Moment hierarchy for the mixed-spin (3/2, 2) Heisenberg model on a planar tiling (3³.6; 3.6³), J = (1, 1, 1)

Spins 3/2 (A sites) and 2 (B sites) sit on an infinite planar tiling with the polygons (3³.6; 3.6³) around its vertices. Its 2D cell has twelve sites (A1 to A6, B1 to B6), and A3(−1,0) is A3 shifted by (−1,0) cells. Each cell's 24 bonds form three symmetry classes:
class 1, J₁ = 1: A1–B1, A1–B2, A2–B2, A2–B6, A3–B3, A3–B4, A4–B1, A4–B6, A5–B4, A5–B5, A6–B3, A6–B5 (making hexagons)
class 2, J₂ = 1: A1–A3(−1,0), A1–A5(−1,1), A2–A3, A2–A6(−1,1), A4–A5, A4–A6(−1,0) (making hexagons)
class 3, J₃ = 1: B1–B2, B1–B6, B2–B6, B3–B4, B3–B5, B4–B5 (making triangles)
H = Σ J Sᵢ·Sⱼ counts each bond once, with ħ = 1. Bound the ground-state energy per site, e.

Bounds and proved ranges are rounded outwards (lower ends down, upper ends up). Gaps and percentages come from the printed numbers.

Let c₁, c₂, c₃ be the means of ⟨S·S⟩ over each class. Then e = c₁ + 0.5 c₂ + 0.5 c₃. Adding angular momenta shows 2c₂ ≥ −6 on a two-arm star (A1, A3(−1,0), A5(−1,1)) and 2c₁ + c₃ ≥ −15/2 on a triangle (A1, B1, B2). Multiplying by 0.25 and 0.5 and summing gives e ≥ −5.2500.

Any state bounds e from above. These repeat a unit along the given cell vectors, perhaps with commuting or disjoint gates on top, so that interval arithmetic can evaluate them on the infinite lattice.
optimized unit | repeated by | e ≤
24 unentangled spins | (1,0) (1,−2) | −3.4065
24 spins with 48 commuting gates exp(−iθSᶻSᶻ), one a bond, in local axes | (1,0) (1,−2) | −3.8509
four 6-site clusters | (1,0) (1,−2) | −3.8509
four 6-site clusters joined by six 2-site gates | (1,0) (1,−2) | −3.9310

The matrix ⟨P†Q⟩ over any list of operators is positive semidefinite in every state. A ground state averaged over symmetries keeps its energy, so entries can be equated under translations and 12 point operations, and many vanish or coincide by spin symmetries and time reversal. Optimizing over the remaining entries, or moments, is a semidefinite program, whose dual certificate is verified in interval arithmetic. Lists are centred on A1 and B1, with 1 included, and reach is the sum of an operator's sites' distances from the centre, in bonds. For example, with A1, B1, A3(−1,0) as sites 0 to 2, the matrix's real part, summed over components, includes
P \ Q | S₀ | S₁ | S₂ | iS₀×S₁ | iS₀×S₂
S₀ | 15/4 | c₁ | c₂ | −c₁ | −c₂
S₁ | c₁ | 6 | ⟨S₁·S₂⟩ | c₁ | 0
S₂ | c₂ | ⟨S₁·S₂⟩ | 15/4 | 0 | c₂
iS₀×S₁ | −c₁ | c₁ | 0 | 45/2 − c₁ − ⟨(S₀·S₁)²⟩ | (15/4)⟨S₁·S₂⟩ − Re⟨(S₀·S₁)(S₀·S₂)⟩
iS₀×S₂ | −c₂ | 0 | c₂ | (15/4)⟨S₁·S₂⟩ − Re⟨(S₀·S₁)(S₀·S₂)⟩ | 225/16 − c₂ − ⟨(S₀·S₂)²⟩

rung | operators added (how many at each centre) | moments | e ≥ | relative gap to −3.9310 | uncertified c₁, c₂, c₃ | seconds
1 | Sᵢ to reach 1 (5+5) | 8 | −5.7468 | 46% | −2.37, −3.75, −3.00 | <0.1
2 | Sᵢ to reach 4 (44+40) | 96 | −5.7468 | 46% | −2.37, −3.75, −3.00 | <0.1
3 | Sᵢ·Sⱼ on bonds to reach 4 (19+13) | 161 | −5.7468 | 46% | −2.37, −3.75, −3.00 | <0.1
4 | Sᵢ×Sⱼ on bonds to reach 5 (37+27) | 406 | −4.4212 | 12% | −1.92, −2.51, −2.49 | 0.2
5 | rank-2 SᵢSⱼ on bonds to reach 4 (19+13) | 406 | −4.4212 | 12% | −1.92, −2.51, −2.49 | 0.3
6 | products of spins two steps apart to reach 3 (48+42) | 948 | −4.3840 | 12% | −1.93, −2.48, −2.42 | 0.9
7 | three-spin products to reach 2 (24+24) | 1332 | −4.3516 | 11% | −1.88, −2.51, −2.44 | 2
8 | Sᵢ to reach 5 (66+63); Sᵢ·Sⱼ on bonds to reach 6 (43+34); Sᵢ×Sⱼ on bonds to reach 7 (65+58); rank-2 SᵢSⱼ on bonds to reach 6 (43+34); products of spins two steps apart to reach 5 (150+117); three-spin products to reach 4 (76+84) | 4454 | −4.3174 | 9.8% | −1.85, −2.49, −2.44 | 33
Rank 2 is the symmetric traceless part of the tensor product, and pairs two steps apart get all three products. Three-spin products live on connected triples, as Sᵢ(Sⱼ·Sₖ) and Sᵢ·(Sⱼ×Sₖ). The levels of a two-arm star require 2c₂ ≥ −6, but rungs 1, 2 and 3 have −7.50, −7.50 and −7.50. Rung 4 has −5.02. Here and below, a list inherits the bound of any list that it contains, where that is higher than its own solve gave.

Starting from rung 7's −4.3516, each group of operators is either dropped or extended by one shell, and the extensions' gains were used to choose rung 8:
operators | e ≥ if dropped | next reach (how many) | moments | e ≥ if extended
Sᵢ | −4.4388 | 5 (66+63) | 1696 | −4.3497
Sᵢ·Sⱼ on bonds | −4.3785 | 5 (37+27) | 1486 | −4.3505
Sᵢ×Sⱼ on bonds | −4.4488 | 6 (43+34) | 1420 | −4.3499
rank-2 SᵢSⱼ on bonds | −4.3516 | 5 (37+27) | 1486 | −4.3516
products of spins two steps apart | −4.3763 | 4 (120+99) | 2133 | −4.3409
three-spin products | −4.3840 | 3 (64+56) | 1864 | −4.3366
Dropping Sᵢ×Sⱼ on bonds costs most, 0.0972 or 23% of that rung's gap. Of the extensions that were run, that of three-spin products gains most, 0.015 or 3.6% of that rung's gap.

Rung 8 raises the −5.2500 worked out above to −4.3174, with a separate certificate that isn't printed. So −4.3174 ≤ e ≤ −3.9310, which is 0.5245 to 0.9109 below the unentangled state's −3.4065. Minimizing and maximizing a mean under rung 7 and e ≤ −3.9310 bounds it too.
symmetry-averaged mean | rung 8, uncertified | best trial state | proved range
c₁ | −1.850 | −1.708 | −2.709 to −1.069
c₂ | −2.495 | −1.961 | −2.864 to −1.336
c₃ | −2.439 | −2.485 | −2.898 to −0.213
S·S on A1–B6 (2 steps) | 2.592 | not run | ≥ −0.570
S·S on A1–A2 (2 steps) | −0.709 | not run | −1.569 to 1.900
S·S on A1–A6(−1,0) (3 steps) | 0.728 | not run | −2.245 to 2.064
S·S on A1–B5(−1,0) (3 steps) | −2.357 | not run | not run
S·S on A1–B4 (4 steps) | −1.822 | not run | not run

At other values of J₃, rung 7 and a state with commuting gates, its repeating unit and angles chosen afresh for each row, give these bounds, beside the rung's uncertified means:
J₃ | e ≥ | e ≤ | relative gap | c₁ | c₂ | c₃ | S·S on A1–B6
0.25 | −4.1587 | −4.0416 | 2.9% | −3.49 | −2.28 | 3.73 | −2.58
0.5 | −3.8778 | −3.5864 | 8.1% | −2.63 | −2.36 | −0.29 | 0.18
0.75 | −4.0614 | −3.6065 | 13% | −2.03 | −2.47 | −2.13 | 2.21
1.25 | −4.6632 | −4.1426 | 13% | −1.81 | −2.53 | −2.54 | 2.68
1.5 | −4.9842 | −4.4382 | 12% | −1.76 | −2.55 | −2.59 | 2.70
2 | −5.6422 | −5.0372 | 12% | −1.69 | −2.58 | −2.66 | 2.68